The saturation field of the extended Hubbard model of poly(p-phenylene vinylene)

An infinite chain of C8H6 units is modelled by one π orbital on each of the sites A, B, C, D, E, F, G, L (carbon). Each cell's bonds, with the far end's cell offset in brackets, are of four types:
  α: G–L, with t = 2.6
  β: A–B, A–F, C–D, D–E, with t = 2.4
  γ: B–C, E–F, with t = 2.4
  δ: D–G, L–A(1), with t = 2.2
Coordination numbers are 3 for A and D, and 2 for B, C, E, F, G and L.

  H = Σ_bonds [−t T_ij + V q_i q_j] + Σ_sites (U/2) q_i²,

with T_ij = Σ_σ (c†_iσ c_jσ + h.c.) and q_i = n_i − 1. Here V = 2 and U = 6. Energies are in eV. There is n = 1 electron per site. A field adds −ω times the total Sᶻ. What is the least ω = ω_c at which the state with all spins up is a ground state?

Bounds are rounded outwards (lower ones down, upper ones up), and Lanczos's values of Δ up. Percentages come from the printed bounds.

A lower bound on ω_c. The polarized state cannot hop, and is an eigenstate of H with energy 0 per site. If one flipped spin changes H by Δ, a dilute gas of them wins for ω < −Δ. Apply 2 S⁻_A − S⁻_B + S⁻_C − 2 S⁻_D + S⁻_E − S⁻_F + S⁻_G − S⁻_L, summed over the cells R with phase exp(ikR) at k = 0. Lanczos's recursion from this state has the diagonal elements 0, 4, ≈5.9416, ≈6.0520, ≈5.7988 and squared couplings 1838/35, ≈31.199, ≈39.358, ≈20.938. Numbers marked ≈ are rounded from exact fractions, which the later steps use. Two vectors give Δ = 2 − √(4 + 1838/35) ≤ −5.5175, and further ones −6.5355, −6.8575 and −6.9171.
A larger basis has every configuration, up to translation, that H reaches in a few steps from a flip within one site. With 140 of them, the lowest Δ is about −6.942 at k = 0, −6.936 at π/6, −6.917 at π/3, −6.889 at π/2, −6.854 at 2π/3, −6.823 at 5π/6 and −6.810 at π. At k = 0 the proved bounds are:
steps | configurations | ω_c is at least
1 | 26 | 5.5457
2 | 50 | 6.5426
3 | 74 | 6.8799
4 | 94 | 6.9267
6 | 140 | 6.9423
9 | 202 | 6.9437
Going on to 268 configurations adds nothing at this precision.
The flip can also fall apart. A hole at k = 0 changes H by at most −2.4589, and a distant down electron at k = 0 by at most −2.4589, so ω_c ≥ 4.9178, which is no better.

An upper bound. Spread the terms of one cell of H − ωSᶻ over equivalent places in a cluster operator h, or in several (I, II, …). The whole is then a positive sum of symmetric copies of these, so if all spins up is lowest in each, it is an exact ground state. The table has the least ω for which this was proved, with each type of term's total shared equally and with the shares optimized. In equal sharing, each of several clusters counts once for every symmetric copy that it has per cell. The equivalent sites are A ~ D, B ~ C ~ E ~ F and G ~ L. Sites are named by position, so B1 is site B of cell 1.
row | sites | bonds | equal weights | optimized | excess over 6.9437 | seconds
(a) | G0 L0; B0 C0; A0 B0; D0 G0 | 1α; 1γ; 1β; 1δ | 11.173 | 10.145 | 46% | 0.3
(b) | A0 B0 C0; D0 G0 L0 | 1β 1γ; 1α 1δ | 11.759 | 8.662 | 25% | 0.2
(c) | C0 D0 G0 L0; A0 B0 C0 F0 | 1α 1β 1δ; 2β 1γ | 10.230 | 8.121 | 17% | 0.4
(d) | C0 D0 G0 L0; A0 B0 C0 D0 | 1α 1β 1δ; 2β 1γ | 10.951 | 8.030 | 16% | 0.4
(e) | B0 C0 D0 G0 L0 | 1α 1β 1γ 1δ | 10.369 | 7.927 | 14% | 0.3
(f) | B0 C0 D0 E0 G0 L0 | 1α 2β 1γ 1δ | 8.768 | 7.504 | 8.1% | 1
(g) | B0 C0 D0 E0 F0 G0 L0 | 1α 2β 2γ 1δ | 9.455 | 7.304 | 5.2% | 2

Row (a), with sites numbered from 1 as listed, has bonds α 12 in I, γ 12 in II, β 12 in III and δ 12 in IV. At ω = 10.15, take
  h on I = −2.6 T_12 + 1.426(q_1² + q_2²)/2 + 2 q_1 q_2 − 10.995(Sᶻ_1 + Sᶻ_2)/2.
  h on II = −4.8 T_12 + 2.942(q_1² + q_2²)/2 + 4 q_1 q_2 − 20.299(Sᶻ_1 + Sᶻ_2)/2.
  h on III = −9.6 T_12 + 4.175 q_1² + 9.058 q_2² + 8 q_1 q_2 − 13.92 Sᶻ_1 − 20.301 Sᶻ_2.
  h on IV = −4.4 T_12 + 1.825 q_1² + 4.574 q_2² + 4 q_1 q_2 − 6.38 Sᶻ_1 − 9.305 Sᶻ_2.
All spins up has −5.4975, −10.1495, −17.1105 and −7.8425. With Sᶻ lower by ½, 1, 3/2, … the lowest levels exceed that by about 0.86, 0.003, 6.36, 11.00 on I; 1.75, 0.006, 11.90, 20.30 on II; 4.76, 0.009, 22.65, 34.22 on III; 2.24, 0.005, 10.52, 15.69 on IV. So ω_c ≤ 10.15. The table's 10.145 has a separate certificate, not shown, with less rounded coefficients.

Row (b) has bonds β 12, γ 23 in I and α 23, δ 12 in II. At ω = 8.67, take
  h on I = −9.6 T_12 − 4.8 T_23 + 4.181 q_1² + 13.861 q_2² − 1.861 q_3² + 8 q_1 q_2 + 4 q_2 q_3 − 11.89 Sᶻ_1 − 27.262 Sᶻ_2 − 7.418 Sᶻ_3.
  h on II = −2.6 T_23 − 4.4 T_12 + 1.819 q_1² + 6.711 q_2² − 0.711 q_3² + 2 q_2 q_3 + 4 q_1 q_2 − 5.45 Sᶻ_1 − 13.296 Sᶻ_2 − 4.044 Sᶻ_3.
All spins up has −23.285 and −11.395. The levels exceed that by about 0.52, 0.01, 2.77, 8.16, 34.42, 46.57 on I; 0.48, 0.007, 1.65, 4.25, 16.87, 22.79 on II. So ω_c ≤ 8.67. The table's 8.662 has a separate certificate.

Row (e) has bonds α 45, β 23, γ 12, δ 34. At ω = 7.93, take
  h = −2.6 T_45 − 9.6 T_23 − 4.8 T_12 − 4.4 T_34 + 6 q_3² − 0.168 q_1² + 12.168 q_2² + 6.823 q_4² − 0.823 q_5² + 2 q_4 q_5 + 8 q_2 q_3 + 4 q_1 q_2 + 4 q_3 q_4 − 15.86 Sᶻ_3 − 6.817 Sᶻ_1 − 24.903 Sᶻ_2 − 12.244 Sᶻ_4 − 3.616 Sᶻ_5.
All spins up has −31.72. The levels exceed that by about 0.32, 0.006, 0.53, 1.88, 5.74, 9.52, 19.97, 25.42, 50.71, 63.44. So ω_c ≤ 7.93. The table's 7.927 has a separate certificate.

Row (f) has bonds α 56, β 23 34, γ 12, δ 35. At ω = 7.51, take
  h = −2.6 T_56 − 9.236 T_23 − 0.364 T_34 − 4.8 T_12 − 4.4 T_35 + 6 q_3² + 0.532 q_1² + 10.999 q_2² + 0.469 q_4² + 6.399 q_5² − 0.399 q_6² + 2 q_5 q_6 + 2.073 q_2 q_3 + 5.927 q_3 q_4 + 4 q_1 q_2 + 4 q_3 q_5 − 15.02 Sᶻ_3 − 7.021 Sᶻ_1 − 22.404 Sᶻ_2 − 0.615 Sᶻ_4 − 11.384 Sᶻ_5 − 3.636 Sᶻ_6.
All spins up has −30.04. The levels exceed that by about 0.62, 0.01, 0.01, 0.69, 1.64, 2.68, 6.96, 10.24, 20.49, 25.85, 47.93, 60.08. So ω_c ≤ 7.51. The table's 7.504 has a separate certificate.

Row (g) is best, and equal weights reach only 8.768. Result: 6.9437 ≤ ω_c ≤ 7.304 eV. So no larger complex can lie more than 0.3603 per flip below the best of the trial states. The upper bound comes from row (g), by a separate certificate that is not shown.